Moment hierarchy for the spin-1/2 XXZ model on the line graph of the prismatic pentagonal lattice, J = (1, 1, 1, 1, 1), Δ = 2

Spins 1/2 with Pauli matrices X, Y, Z sit on the infinite line graph of the prismatic pentagonal lattice (a site on each of its bonds, with two sites joined if those bonds meet). Its 2D cell has five sites (A, B1, B2, C1, C2), and C1(−1,1) is C1 shifted by (−1,1) cells. Each cell's twelve bonds form five symmetry classes:
class 1, J₁ = 1: B1–C1(−1,1), B1–C2(0,1), B2–C1, B2–C2 (making chains)
class 2, J₂ = 1: C1–C2, C1–C2(1,0) (making chains)
class 3, J₃ = 1: A–B1, A–B1(−1,0), A–B2, A–B2(−1,0) (making one-dimensional strands)
class 4, J₄ = 1: B1–B2 (making dimers)
class 5, J₅ = 1: A–A(1,0) (making chains)
H = Σ J (XᵢXⱼ + YᵢYⱼ + Δ ZᵢZⱼ) counts each bond once, with Δ = 2. Bound the ground-state energy per site, e.

Bounds and proved ranges are rounded outwards (lower ends down, upper ends up). Gaps and percentages come from the printed numbers.

Let t₁, t₂, t₃, t₄, t₅ be the means of ⟨XX + YY⟩ over each class and z₁, z₂, z₃, z₄, z₅ those of ⟨ZZ⟩ over each class. Then e = 0.8 t₁ + 0.4 t₂ + 0.8 t₃ + 0.2 t₄ + 0.2 t₅ + 1.6 z₁ + 0.8 z₂ + 1.6 z₃ + 0.4 z₄ + 0.4 z₅. Averaged over spin rotations about z, a bond has ⟨XX⟩ = ⟨YY⟩ = t/2. One bond splits into blocks with ZZ = −1 and 1, with levels −4, 0, 2. Term by term, e ≥ −(12/5) × 4 = −9.6000.

Any state bounds e from above. These repeat a unit along the given cell vectors, perhaps with commuting or disjoint gates on top, so that interval arithmetic can evaluate them on the infinite lattice.
optimized unit | repeated by | e ≤
five unentangled spins | (1,0) (0,1) | −1.7333
five spins with 12 commuting gates exp(−iθSᶻSᶻ), one a bond, in local axes | (1,0) (0,1) | −2.2497
one 15-site cluster | (3,0) (1,−1) | −2.2950
one 16-site and one 4-site cluster joined by four 4-site gates | (2,0) (1,−2) | −2.4017

The matrix ⟨P†Q⟩ over any list of operators is positive semidefinite in every state. A ground state averaged over symmetries keeps its energy, so entries can be equated under translations and 4 point operations, and many vanish or coincide by spin symmetries and time reversal. Optimizing over the remaining entries, or moments, is a semidefinite program, whose dual certificate is verified in interval arithmetic. Lists are centred on A, B1 and C1, with 1 included, and reach is the sum of an operator's sites' distances from the centre, in bonds. For example, with A, B1, A(1,0), B2 as sites 0 to 3, the matrix's real part includes
P \ Q | X₀ | X₁ | X₂ | iZ₀Y₂ | iZ₀Y₃
X₀ | 1 | (1/2)t₃ | (1/2)t₅ | (1/2)t₅ | (1/2)t₃
X₁ | (1/2)t₃ | 1 | (1/2)t₃ | 0 | 0
X₂ | (1/2)t₅ | (1/2)t₃ | 1 | −z₅ | 0
iZ₀Y₂ | (1/2)t₅ | 0 | −z₅ | 1 | (1/2)t₃
iZ₀Y₃ | (1/2)t₃ | 0 | 0 | (1/2)t₃ | 1

rung | operators added (how many at each centre) | moments | e ≥ | relative gap to −2.4017 | seconds
1 | X, Y, Z to reach 1 (21+18+15); H's own bond strings to reach 1 (18+15+12) | 30 | −3.0582 | 27% | <0.1
2 | X, Y, Z to reach 2 (63+54+45); H's own bond strings to reach 2 (36+27+18) | 206 | −2.9295 | 22% | 0.1
3 | other Pauli strings on bonds to reach 2 (72+54+36) | 307 | −2.9136 | 21% | 0.2
4 | products of spins two steps apart to reach 2 (207+162+126) | 1384 | −2.8508 | 19% | 2
5 | three-spin products to reach 2 (405+270+162) | 1384 | −2.8102 | 17% | 2
6 | H's own bond strings to reach 3 (78+63+48); other Pauli strings on bonds to reach 4 (228+192+156) | 3861 | −2.7332 | 14% | 20
Three-spin products live on connected triples.

Starting from rung 5's −2.8102, each group of operators is either dropped or extended by one shell, and the extensions' gains were used to choose rung 6:
operators | e ≥ if dropped | next reach (how many) | moments | e ≥ if extended
X, Y, Z | −2.8102 | not run | – | –
H's own bond strings | −2.8102 | 3 (78+63+48) | 2032 | −2.7859
other Pauli strings on bonds | −2.8102 | 3 (156+126+96) | 2159 | −2.7354
products of spins two steps apart | −2.8178 | not run | – | –
three-spin products | −2.8508 | not run | – | –
Dropping three-spin products costs most, 0.0406 or 9.9% of that rung's gap. Of the extensions that were run, that of other Pauli strings on bonds gains most, 0.0748 or 18% of that rung's gap. Adding other Pauli strings on bonds gained 0.0159 at first, but none of that is lost by dropping them now.

Rung 6 raises the −9.6000 found by hand to −2.7332, with a separate certificate that isn't printed. So −2.7332 ≤ e ≤ −2.4017, which is 0.6684 to 0.9999 below the unentangled state's −1.7333. Diagonalizing 15 sites with periods (3,0) (1,−1) gives an uncertified −2.5246. Minimizing and maximizing a mean under rung 5 and e ≤ −2.4017 bounds it too.
symmetry-averaged mean | rung 6, uncertified | best trial state | proved range
t₁ | −0.450 | −0.287 | −1.268 to 0.185
t₂ | −0.876 | −0.798 | −1.356 to 0.970
t₃ | −0.346 | −0.107 | not run
t₄ | −0.959 | −1.246 | not run
t₅ | −0.591 | −0.666 | not run
z₁ | −0.255 | −0.230 | not run
z₂ | −0.444 | −0.419 | not run
z₃ | −0.205 | −0.021 | not run
z₄ | −0.475 | −0.838 | not run
z₅ | −0.387 | −0.779 | ≤ 0.944
XX on A–C2 (2 steps) | 0.029 | not run | −0.382 to 0.467
XX on A–C1 (2 steps) | 0.043 | not run | −0.444 to 0.524
XX on A–B1(0,−1) (3 steps) | −0.005 | not run | −0.908 to 0.901
XX on A–C1(0,1) (3 steps) | −0.001 | not run | not run
XX on A–A(0,1) (4 steps) | 0.004 | not run | not run

At other values of Δ, rung 5 and a state with commuting gates, its repeating unit and angles chosen afresh for each row, give these bounds, beside some of the rung's uncertified means:
Δ | e ≥ | e ≤ | relative gap | z₁ | z₂ | z₃ | z₄ | z₅ | XX on A–C2
0.5 | −1.7521 | −1.3709 | 28% | −0.25 | −0.43 | −0.21 | −0.41 | −0.24 | 0.05
1 | −2.0946 | −1.5984 | 31% | −0.26 | −0.43 | −0.23 | −0.40 | −0.26 | 0.05
1.5 | −2.4486 | −1.9156 | 28% | −0.27 | −0.43 | −0.24 | −0.40 | −0.29 | 0.04
2.5 | −3.1771 | −2.5959 | 22% | −0.28 | −0.42 | −0.24 | −0.43 | −0.35 | 0.03
3 | −3.5482 | −2.9512 | 20% | −0.29 | −0.42 | −0.23 | −0.44 | −0.37 | 0.03
4 | −4.2998 | −3.6811 | 17% | −0.29 | −0.41 | −0.22 | −0.48 | −0.43 | 0.02